Two bosons in a one-dimensional trap with a point barrier

Two identical bosons A of mass 1 move on a continuous line, each in a harmonic trap with ħ = ω = 1, at whose centre sits a fixed point barrier B. Pairs repel by gδ(x − x′), with g(AA) = 10 and g(AB) = 10. E is the lowest level of even parity.

Bounds are rounded outwards (lower ones down, upper ones up). Gaps come from the printed numbers.

In mass-scaled coordinates this is a plane oscillator, where a pair of reduced mass μ makes a δ line of strength γ = g√μ: 10√(1/2) = 7.0711 for AA and 10√1 = 10.000 for AB. Each ordering fills a wedge of angle φ, with cos²φ = (1/2) × 1/1² = 1/2 (45.00°) for AAB and φ = 90° for ABA. Free levels are 1, 3, 3, 5, 5, 5, 7, 7, …, and hard cores on all three pairs give 1 + 180°/90.00° in ABA, so 1 ≤ E ≤ 3.

In the free state with (0, 0) quanta along and across AA, √π V = 7.0711 + 2 × 10.000 ≈ 27.071, so first order estimates 1 + 27.071/√π = 16.273, beyond even the hard-core value.

Weinstein weakens each line by letting it act on only n Hermite modes. With G their free resolvent, each negative eigenvalue of 1/γ + G(ε) is a level lifted above ε. Take ε = 2.4 and the mode exp(−x²/2), which leaves 1.9 for the motion across. On one line G = Γ(−0.7)/2Γ(−0.2) = 0.3671. Between lines √π G = Σⱼ C(2j, j) 4⁻ʲ cos²ʲφ/(2j + 1 − ε):
AA and AB: −1/1.4 + (1/4)/0.6 + (3/32)/2.6 + (5/128)/4.6 + (35/2048)/6.6 + …, so the whole series gives G = −0.1405
AB and the other AB: −1/1.4, so G = −0.4030.
On AA and the normalized sum of the AB modes (whose coupling to AA gains √2), 1/γ + G = [[0.1414 + 0.3671, −0.1987], [−0.1987, 0.1000 + 0.3671 − 0.4030]], with eigenvalues −0.012 and 0.584. Of one free level under 2.4, none can stay, so E ≥ 2.4. At 2.45, [[0.568, −0.148], [−0.148, 0.137]] lifts zero of one, too few.

Rayleigh–Ritz with polynomials in each wedge's polar coordinates gives upper bounds. Gaps are relative to the shift from 1, about 1.89.
n | trial functions | lower | upper | gap | time
1 | hard cores | 2.40 | 3.00 | 32% | 80 ms
2 | 15 | 2.859 | 2.890 | 1.6% | 90 ms
4 | 45 | 2.8849 | 2.8889 | 0.21% | 0.11 s
8 | 91 | 2.88801 | 2.88884 | 0.044% | 0.16 s
16 | 191 | 2.88863 | 2.88884 | 0.011% | 0.32 s
32 | 305 | 2.888780 | 2.888837 | 0.0030% | 0.77 s
So 2.888780 ≤ E ≤ 2.888837. Eight modes give 2.782 without AA (whose trial ⟨V⟩ is 0.003) and 1.850 without AB (whose trial ⟨V⟩ is 0.108).

The same methods enclose the other low levels of this symmetry.
level | free | bounds (lower at n = 8) | all cores hard
second | 3 | [4.499386, 4.499430] | 1 + 180°/45.00° ≈ 5.000 in AAB
third | 3 | [4.8607, 4.8637] | 3 + 180°/90.00° ≈ 5.000 in ABA
fourth | 5 | [6.42769, 6.42785] | 3 + 180°/45.00° ≈ 7.000 in AAB
fifth | 5 | [6.8278, 6.8298] | 5 + 180°/90.00° ≈ 7.000 in ABA
sixth | 5 | [6.8397, 6.8447] | 1 + 540°/90.00° ≈ 7.000 in ABA

Scaling all couplings:
g(AA), g(AB) | lower at n = 16 | upper
1, 1 | 2.00957 | 2.00982
5, 5 | 2.77574 | 2.77602
20, 20 | 2.94406 | 2.94424
100, 100 | 2.98861 | 2.98876